Order of two Bloch levels at Γ in a face-centred cubic lattice with space group F4₁32

A particle in the infinite continuum has H = −∇² + V, with

V = −5 C₁ + 2.5 C₂ + C₃
C₁ = cos x cos y cos z + sin x sin y sin z
C₂ = sin 2x sin 2y sin 2z
C₃ = cos 4x cos 2y − cos 4x cos 2z + cyclic

Lengths are in units of a/2π and energies of (2πħ/a)²/2m, for a cube of side a. Reciprocal vectors G = (h, j, l) have integer entries that are all even or all odd, and |G|² = h² + j² + l².

At Bloch vector k = (0, 0, 0), sector A is even under (x, y, z) → (−x + π/2, −z + π/2, −y + π/2) and (−y, −z, x). Sector B is odd under (−y + π/2, −x + π/2, −z + π/2) and (x + π/2, −z + π/2, y + π/2). Bound their lowest levels, E_A and E_B, and Δ = E_B − E_A. “+ cyclic” adds the two images, under x → y → z → x, of all the terms before it in its sum.

Bounds are rounded outwards (lower ones down, upper ones up), and each term in a sum's upper bound is rounded up. Percentages, and bounds on Δ for this V, come from the printed numbers.

Term by term V ≥ −(5×2 + 2.5×1 + 1×6) = −18.5, and subdividing the cell proves V ≥ v = −5.01.

Sector A has symmetrized waves of kinetic energy 0, 3, 8, …, of which four are needed.

function | kinetic energy t | mean square
f₁ = 1 | 0 | 1
f₂ = cos x cos y cos z + sin x sin y sin z | 3 | 1/4
f₃ = sin 2x sin 2y sin 2z | 12 | 1/8
f₄ = cos 4x cos 2y − cos 4x cos 2z + cyclic | 20 | 3/2

C₁f₁ = f₂
C₂f₁ = f₃
C₃f₁ = f₄
Vf₁ = −5 f₂ + 2.5 f₃ + f₄

So f₁ has energy θ = 0, and squared couplings (after normalization) w₂ = 5²/4 = 6.25, w₃ = 2.5²/8 = 0.78125 and w₄ = 1²×(3/2) = 1.5. W = V − v is nonnegative with mean 5.01 in f₁, so Cauchy–Schwarz gives W ≥ |Wf₁⟩⟨Wf₁|/⟨f₁, Wf₁⟩ (Aronszajn). This rank-one term lifts the lowest level of −∇² + v from −5.01 to at least E, for any E between that and the next level, −2.01, at which Σ w/(t + v − E) ≤ 5.01²/(E + 5.01) − 5.01. At E = −2.93 the left side is 6.25/0.92 + 0.78125/9.92 + 1.5/17.92 ≤ 6.794 + 0.079 + 0.084 = 6.957 and the right is at least 7.057, so E_A ≥ −2.93. V averages 0.3125 in f₂, so f₁ + u f₂ has energy (−2.5 u + 0.828125 u²)/(1 + 0.25 u²), and u = 1.1 gives E_A ≤ −1.34.

Sector B starts at t = 3, 4, 11, …, of which eight are needed.

function | t | mean square
g₁ = cos x cos y cos z − sin x sin y sin z | 3 | 1/4
g₂ = cos 2x + cos 2y + cos 2z | 4 | 3/2
g₃ = cos 3x cos y cos z + sin 3x sin y sin z + cyclic | 11 | 3/4
g₄ = cos 2x cos 2y cos 2z | 12 | 1/8
g₅ = cos 3x cos 3y cos z − sin 3x sin 3y sin z + cyclic | 19 | 3/4
g₆ = cos 3x cos 3y cos 3z + sin 3x sin 3y sin 3z | 27 | 1/4
g₇ = cos 5x cos 3y cos z + sin 5x sin y sin 3z + cyclic | 35 | 3/4
g₈ = sin 5x sin 3y sin z + cos 5x cos y cos 3z + cyclic | 35 | 3/4

C₁g₁ = (1/4) g₂ + (1/4) g₄
C₂g₁ = −(1/8) g₁ + (1/8) g₃ − (1/8) g₅ + (1/8) g₆
C₃g₁ = (1/4) g₇ − (1/4) g₈
Vg₁ = −0.3125 g₁ − 1.25 g₂ + 0.3125 g₃ − 1.25 g₄ − 0.3125 g₅ + 0.3125 g₆ + 0.25 g₇ − 0.25 g₈

Here θ = 3 − 0.3125 = 2.6875, and w₂ = 1.25²×6 = 9.375, w₃ = 0.3125²×3 = 75/256, w₄ = 1.25²/2 = 0.78125, w₅ = 0.3125²×3 = 75/256, w₆ = 0.3125² = 25/256, w₇ = 0.25²×3 = 0.1875 and w₈ = 0.25²×3 = 0.1875. Now W has mean 4.6975, and E = −1.35 lies between −2.01 and −1.01. The sum is 9.375/0.34 + (75/256)/7.34 + 0.78125/8.34 + (75/256)/15.34 + (25/256)/23.34 + 0.375/31.34 ≤ 27.574 + 0.040 + 0.094 + 0.020 + 0.005 + 0.012 = 27.745, against 4.6975²/0.66 − 4.6975 ≥ 28.736, so E_B ≥ −1.35. V averages 0 in g₂, so g₁ + u g₂ has energy (2.6875 − 15 u + 24 u²)/(1 + 6 u²), and u = 0.33 gives E_B ≤ 0.22.

So far −0.01 ≤ Δ ≤ 3.15, which leaves the order open. Now let P project on a sector's n functions of least kinetic energy, listed above or not. Ritz's upper bound ignores the rest. Schur's lower bound keeps the couplings to them, but lowers V to −5.01 among them. Aronszajn's lowers W = V + 5.01 ≥ 0 to WP(PWP)⁻¹PW, and also bounds the second level, which Temple's inequality needs.

sector | n | Ritz (upper) | Schur | Aronszajn | Temple | (upper − best lower)/splitting | time
A | 1 | 0.00 | −3.75 | −2.93 | −4.61 | 180% | 5 ms
A | 3 | −1.46 | −1.58 | −1.57 | −1.78 | 6.8% | 4 ms
A | 7 | −1.498 | −1.554 | −1.552 | −1.695 | 3.3% | 4 ms
A | 16 | −1.54195 | −1.54212 | −1.54212 | −1.54358 | 0.010% | 5 ms
A | 36 | −1.5420956 | −1.5420988 | −1.5420988 | −1.5421459 | 0.00020% | 8 ms
B | 1 | 2.69 | −2.78 | −1.35 | −4.08 | 249% | 4 ms
B | 3 | 0.17 | 0.04 | 0.05 | −0.06 | 7.4% | 4 ms
B | 7 | 0.0905 | 0.0810 | 0.0812 | 0.0420 | 0.57% | 4 ms
B | 16 | 0.082356 | 0.082265 | 0.082266 | 0.081537 | 0.0055% | 5 ms
B | 37 | 0.0822743 | 0.0822724 | 0.0822724 | 0.0822470 | 0.00012% | 8 ms

Hence 1.6243680 ≤ Δ ≤ 1.6243731, and A is lower. Among all the levels at this k (uncertified), E_A is band 1 and E_B is band 2.

First-order perturbation theory gives Δ = 2.6875. Second order gives 0 − 6.25/3 − 0.78125/12 − 1.5/20 ≈ −2.223 for A, which is provably too low, by about 42% of |Δ|. For B it gives 2.6875 − 9.375/1 − (75/256)/8 − 0.78125/9 − (75/256)/16 − (25/256)/24 − 0.375/32 ≈ −6.845, which is provably too low, by about 426% of |Δ|.

With λV in place of V, the two unrounded second-order sums predict Δ ≈ 3 − 0.3125 λ − 7.309 λ².

λ | predicted | certified Δ
−1 | −4.00 | [2.05, 2.06]
0.25 | 2.47 | [2.64, 2.65]
0.5 | 1.02 | [2.22, 2.23]
1 | −4.62 | [1.62, 1.63]
2 | −26.9 | [0.929, 0.930]
4 | −115 | [0.338, 0.339]